Inner projections for two particles on a sphere around a magnetic monopole, with Lorentzian repulsion

Two charged particles on a sphere that is pierced evenly by five flux quanta have H = ½(π₁² + π₂²) + V, with V = 80/(1 + r²) along the chord r, for unit radius. The π are kinetic momenta, every Landau level is kept, and there is no Zeeman term. E is the second level with total angular momentum 0, whose states are spatially antisymmetric.

Bounds are rounded outwards (lower ones down, upper ones up). Gaps come from the printed numbers.

Write the state as f(r) times the free state in the lowest Landau level. On f, H = 5/2 + K + V, and means ⟨…⟩ have the weight r¹¹ on [0, 2]. Here Krᵏ = ¼k(k + 12) rᵏ − k(k + 10) rᵏ⁻², so Kr² = −24 + 7r² and Kr³ = −39r + (45/4)r³. Its levels are 0, 7, 16, 27, 40, … ⟨Krᵏ⟩ = 0 and ⟨r⟩ = 24/13 give ⟨r²⟩ = 24/7, ⟨r³⟩ = 32/5, ⟨r⁴⟩ = 12, ⟨r⁵⟩ = 384/17, ⟨r⁶⟩ = 128/3, ⟨r⁷⟩ = 1536/19 and ⟨r⁸⟩ = 768/5.

Schwarz's inequality gives V ≥ |g⟩⟨g|/⟨g²/V⟩ for any g. Choosing g = (K − ε)f makes this weaker repulsion solvable: it lifts as many of K's levels above ε as the quadratic form G = ⟨fg⟩ + ⟨g²/V⟩ has negative directions. Try f = 1 − (7/24)r², with Kf = 7 − (49/24)r² and 1/V = (1 + r²)/80:
⟨f²⟩ = ⟨1 − (7/12)r² + (49/576)r⁴⟩ = 1 − 2 + 49/48 = 1/48
⟨(1 + r²)f²⟩ = ⟨1 + (5/12)r² − (287/576)r⁴ + (49/576)r⁶⟩ = 1 + 10/7 − 287/48 + 98/27 = 239/3024.
So G = (239/241920)(ε − 7)² − (1/48)(ε − 7), negative from 7.000 to 28.088. K's next level is 16, so this proves only E − 5/2 ≥ 16.

At ε = 26.9, two of three levels must be lifted:
f = 1 − 0.946r² + 0.351r³
g = −4.196 − 13.689r + 18.8254r² − 5.49315r³
⟨fg⟩ ≈ −0.01030
⟨g²/V⟩ ≈ 0.004901;
f = 1 − 1.74r² + 0.768r³
g = 14.86 − 29.952r + 34.626r² − 12.0192r³
⟨fg⟩ ≈ −0.4993
⟨g²/V⟩ ≈ 0.4752.
G ≈ [[−0.005399, −0.000269], [−0.000269, −0.0241]] is negative definite, so E − 5/2 ≥ 26.9. Bazley's projection on 2, 3, 4 and 8 of K's eigenfunctions gives 17.792, 27.000, 28.0835344 and 28.083536671.

Building f from the first n of 1, r², r³, …, with Rayleigh–Ritz in the same, encloses E − 5/2. Gaps are relative to V's shift of this level, about 21.1.
n | lower | upper | gap | time
3 | 26.99 | 28.18 | 5.6% | 50 ms
4 | 28.0821 | 28.0854 | 0.016% | 20 ms
6 | 28.0835366711 | 28.0835366725 | 6.6×10⁻⁹% | 20 ms
So 30.5835366711 ≤ E ≤ 30.5835366725.